Young-diagram inequalities for an SU(3) strip with four sites, two triangles and one square per cell

For each n ∈ ℤ, the sites aₙ, bₙ, cₙ and dₙ have three states (colours), P swaps two sites, and

H = Σₙ [P(aₙ, bₙ) + P(bₙ, cₙ) + P(aₙ, cₙ) + 2 [P(aₙ, dₙ) + P(cₙ, dₙ) + P(bₙ, aₙ₊₁) + P(cₙ, bₙ₊₁)]].

Bound the ground-state energy per cell, e, in exact rationals.

Bounds and percentage ranges are rounded outwards (lower ends down, upper ends up), but values after ≈ are rounded to the nearest. The gap and percentages come from the printed bounds.

Averaged over n, let x = ⟨P(aₙ, bₙ) + P(bₙ, cₙ)⟩/2, y = ⟨P(aₙ, cₙ)⟩, z = ⟨P(aₙ, dₙ) + P(cₙ, dₙ)⟩/2 and u = ⟨P(bₙ, aₙ₊₁) + P(cₙ, bₙ₊₁)⟩/2, so that e = 2x + y + 4z + 4u. A block here is two groups of sites, with one coupling inside each and one between them. The sum P(A) of all swaps in a group equals Σ(column − row) over the boxes of its Young diagram, which has at most three rows and is written by row lengths. The swaps across are P(A; B) = P(A ∪ B) − P(A) − P(B), and α⊗β → γ gives the diagrams of A, B and A ∪ B. A block's lowest level, averaged over its images under the lattice's symmetries, is a linear inequality on the means, and a linear program combines these.

Single bonds give x ≥ −1, y ≥ −1, z ≥ −1 and u ≥ −1, so e ≥ −2 − 1 − 4 − 4 = −11. Such blocks of three gain nothing in x, y, z and u alone.

Blocks of up to four sites:
- P(b₁, b₂; c₁, a₂) is least for [11]⊗[2] → [211], at −2 + 1 − 1 = −2, tied with [2]⊗[11] → [211] and [2]⊗[2] → [22], so x + u ≥ −1 (the last optimum had −2).
- 2P(a₁, c₁; d₁) − P(a₁, c₁) is least for [11]⊗[1] → [111], at 2(−3 + 1) − (−1) = −3, tied with [2]⊗[1] → [21], so −y + 4z ≥ −3.
- P(a₁, d₁, b₂; c₁) is least for [21]⊗[1] → [211], at −2 − 0 = −2, so y + z + u ≥ −2 (was −3).
Then e = 2(x + u) + (3/5)(−y + 4z) + (8/5)(y + z + u) + (2/5)u ≥ −2 − 9/5 − 16/5 − 2/5 = −37/5 = −7.4. An optimal point is x = 0, y = −1/5, z = −4/5, u = −1. Such blocks of five or six gain nothing in x, y, z and u alone.

Bring in the uncoupled p = ⟨P(bₙ, dₙ₊₁) + P(dₙ, bₙ₊₁)⟩/2, which must cancel in the end:
- P(a₁, b₁, d₁, b₂; c₁) is least for [22]⊗[1] → [221], at −2 − 0 = −2, tied with [31]⊗[1] → [311], so x + y + z + u ≥ −2.
- P(c₁, d₁, a₂, c₂, a₃; b₂) is least for [32]⊗[1] → [321], at 0 − 2 = −2, tied with [41]⊗[1] → [411], so 2x + 2u + p ≥ −2.
- P(a₁, b₂; c₁, d₁) is least for [11]⊗[2] → [211], at −2 + 1 − 1 = −2, tied with [2]⊗[11] → [211] and [2]⊗[2] → [22], so y + z + u + p ≥ −2.
- 2P(d₁, b₂; c₁) − P(d₁, b₂) is least for [11]⊗[1] → [111], at 2(−3 + 1) − (−1) = −3, tied with [2]⊗[1] → [21], so 2z + 2u − p ≥ −3.
Then e = (18/19)(x + y + z + u) + (10/19)(2x + 2u + p) + (5/19)(−y + 4z) + (6/19)(y + z + u + p) + (16/19)(2z + 2u − p) ≥ −36/19 − 20/19 − 15/19 − 12/19 − 48/19 = −131/19 ≈ −6.8947. An optimal point is x = −3/19, y = −5/19, z = −31/38, u = −29/38, p = −3/19.

All two-group blocks of up to six among seven consecutive sites (ordered a₁, b₁, c₁, d₁, a₂, …), with 17 unknowns, stay at −131/19. The uncoupled p was picked with hindsight, by trying subsets of the means in this program's certificate.

From above, take products of antisymmetrized blocks. A swap is −1 inside one, and between blocks its mean is the chance of equal colours. Periods of 1, 2 and 3 cells were searched.
- Single sites, repeated every cell: give colour 1 to a₁, colour 2 to b₁, d₁ and colour 3 to c₁. Then x = 0, y = 0, z = 0 and u = 0, so e ≤ 0.
- Pairs, repeated every two cells: antisymmetrize b₁a₂ in colours {1, 2}, c₁d₁ in colours {2, 3}, b₂a₃ in colours {1, 3} and c₂d₂ in colours {2, 3}. Then x = 1/4, y = 1/4, z = (−2×1 + 2×1/4)/4 = −3/8 and u = (−2×1 + 2×1/4)/4 = −3/8, so e ≤ −9/4 = −2.25.
- Up to three sites, repeated every three cells: antisymmetrize a₁c₁d₁ in a singlet, b₁a₂b₂ in a singlet, c₂d₂b₃ in a singlet and a₃c₃d₃ in a singlet. Then x = (5×1/3 − 1)/6 = 1/9, y = (−2×1 + 1/3)/3 = −5/9, z = (−5×1 + 1/3)/6 = −7/9 and u = (−2×1 + 4×1/3)/6 = −1/9, so e ≤ −35/9 ≈ −3.8889.

Numerically, weighted clusters of 9 sites certify e ≥ −5.904 (0.4 s for the best cluster tried), and a matrix-product state of bond dimension 32 certifies e ≤ −5.210 (4 s). The gap between the rational bounds −131/19 and −35/9 is 3.006, about 34% of the best upper bound's depth below the infinite-temperature energy of 11/3. By the numerical bounds, the rational lower bound's own error is 32 to 57% of that gap.

The matrix-product state has x = 0.092, y = −0.331, z = −0.778, u = −0.488 and p = 0.151 (uncertified). Its excess over −131/19, which includes its own error, is the sum of each inequality's slack times its multiplier:

inequality | slack | multiplier | product
x + y + z + u ≥ −2 | 0.495 | 18/19 | 0.469
2x + 2u + p ≥ −2 | 1.359 | 10/19 | 0.715
−y + 4z ≥ −3 | 0.219 | 5/19 | 0.058
y + z + u + p ≥ −2 | 0.554 | 6/19 | 0.175
2z + 2u − p ≥ −3 | 0.317 | 16/19 | 0.267

These products, from the rounded means, add up to 1.684.

With coupling J on the z and u bonds, e = 2x + y + 2Jz + 2Ju. Keep to coupled pairs. Other blocks then matter too:
- P(a₁, c₁; b₁, d₁) is least for [11]⊗[2] → [211], at −2 + 1 − 1 = −2, tied with [2]⊗[11] → [211] and [2]⊗[2] → [22], so x + z ≥ −1.

J | optimal x, y, z, u | e ≥
0 to 3/4 | −1, −1, 0, 0 | −3
3/4 to 1 | −1/5, −1/5, −4/5, −4/5 | −3/5 − (16/5)J
1 to 4 | 0, −1/5, −4/5, −1 | −1/5 − (18/5)J